Torsional levels of methyl vinyl ketone

Let φ be the O–C–C–C dihedral angle of methyl vinyl ketone (SMILES C=CC(C)=O). In cm⁻¹, on 2π-periodic functions,

H = −(d/dφ)F(d/dφ) + V, F = 1.8 − 0.11 cos φ + 0.14 cos 2φ,
V = 969 + 6 cos φ − 947 cos 2φ + 36 cos 3φ + 41 cos 4φ + 21 cos 5φ.

V was fitted to MP2/def2-TZVP energies along a relaxed scan (rms error 5 cm⁻¹), and F to the inverse reduced moment of inertia; the rounded numbers define H. Let E₀ < E₁ < … be the levels whose states are even in φ. Bound the ground level E₀ and the spacings above it, and find what they prove about the shape of methyl vinyl ketone. All claims are about this model, not about experiment.

Bounds, including derived ones, the tabulated min U and any figure marked "at least", are rounded outwards (lower ones down, upper ones up). Percentages come from the printed numbers.

Between 0° and 180°, V peaks at 90° (1957.0). The well at 0° has V = 126.000 and V″ = 2277.00, so its harmonic quantum is √(2·1.83000·2277.00) = 91.290 and its harmonic ground level 171.645. The well at 180° has V = 0.000 and V″ = 3987.00, so its harmonic quantum is √(2·2.05000·3987.00) = 127.854 and its harmonic ground level 63.927.

For any S(φ), Barta's inequality with exp S gives E₀ ≥ min U, where U = V − (FS′)′ − FS′². A cosine series S makes U a polynomial in cos φ, whose minimum is checked by Sturm's theorem.

S = −28.1 cos φ gives U ≈ 285.99 − 20.90 cos φ − 288.53 cos 2φ + 8.38 cos 3φ + 68.64 cos 4φ + 21.00 cos 5φ, with the minima 57.59 at 21° and 57.60 at 180°.

S = −29.15 cos φ + 0.39 cos 2φ gives a U with the minima 63.036 at 20° and 62.901 at 173°.

S = −30.45614 cos φ + 0.433025 cos 2φ + 0.160844 cos 3φ gives a U with the minima 63.01852 at 22°, 63.01835 at 167° and 63.01832 at 180°.

cosines in S | best min U found | distance to the upper bound 63.022727, relative to the zero-point energy 63.0 | time
1 | 57.5 | 8.8% | 80 ms
2 | 62.90 | 0.19% | 100 ms
3 | 63.0183 | 0.0070% | 200 ms
4 | 63.022701 | 4.1×10⁻⁵% | 300 ms

Excited levels need another argument. Keep cos mφ for m ≤ M. Within the omitted waves H ≥ 1.64m², and only the first 5 of them couple back, so a finite matrix bounds every level from below. That floor passes E₁ only from m ≈ √(172.0/1.64) = 10.2. The upper ends are Ritz values, and the results after this table use M = 30.

M | E₀ | E₁ | time
6 | [−166, 100] | [−120, 195] | 6 ms
12 | [29, 64] | [75, 173] | 8 ms
18 | [63.015, 63.026] | [171.97025, 171.97065] | 10 ms
24 | [63.022725, 63.022729] | [171.970567, 171.970568] | 20 ms
30 | [63.022726, 63.022727] | [171.970567, 171.970568] | 20 ms

In this table Barta's bound with 4 cosines is passed at M = 24. The lowest harmonic level, 63.927, is too high by at least 0.90.

With E₁ in [171.970567, 171.970568], the spacing E₁ − E₀ is 108.94 to 108.95. The same truncation works in the other sector, where the bounds are subtracted before rounding. Among sin mφ, the lowest level is 124.89 to 124.90 above E₀. E₀ is about 1894.0 below the lowest peak, at 90°.

Which levels belong to the well at 0°? A Ritz vector's residual, over the certified distance to the neighbouring levels, bounds the error in any probability (Davis–Kahan), here by 5×10⁻⁶. The weights from 0° to 90°, with its symmetric images, are:

level | energy | weight
E₀ | [63.022726, 63.022727] | ≤ 0.001
E₁ | [171.970567, 171.970568] | ≥ 0.999

So E₁ is the first of these levels to lie mostly in that range, and it is below the well's rim, 1957.0. That conformer of methyl vinyl ketone is 108.94 to 108.95 cm⁻¹ above the ground level. Against the well at 180°, the minima alone would say 126.00, and the harmonic levels 107.72.

Gaps and ratios use the printed bounds unless stated. Intermediate decimals and uncertified values are each rounded from full precision.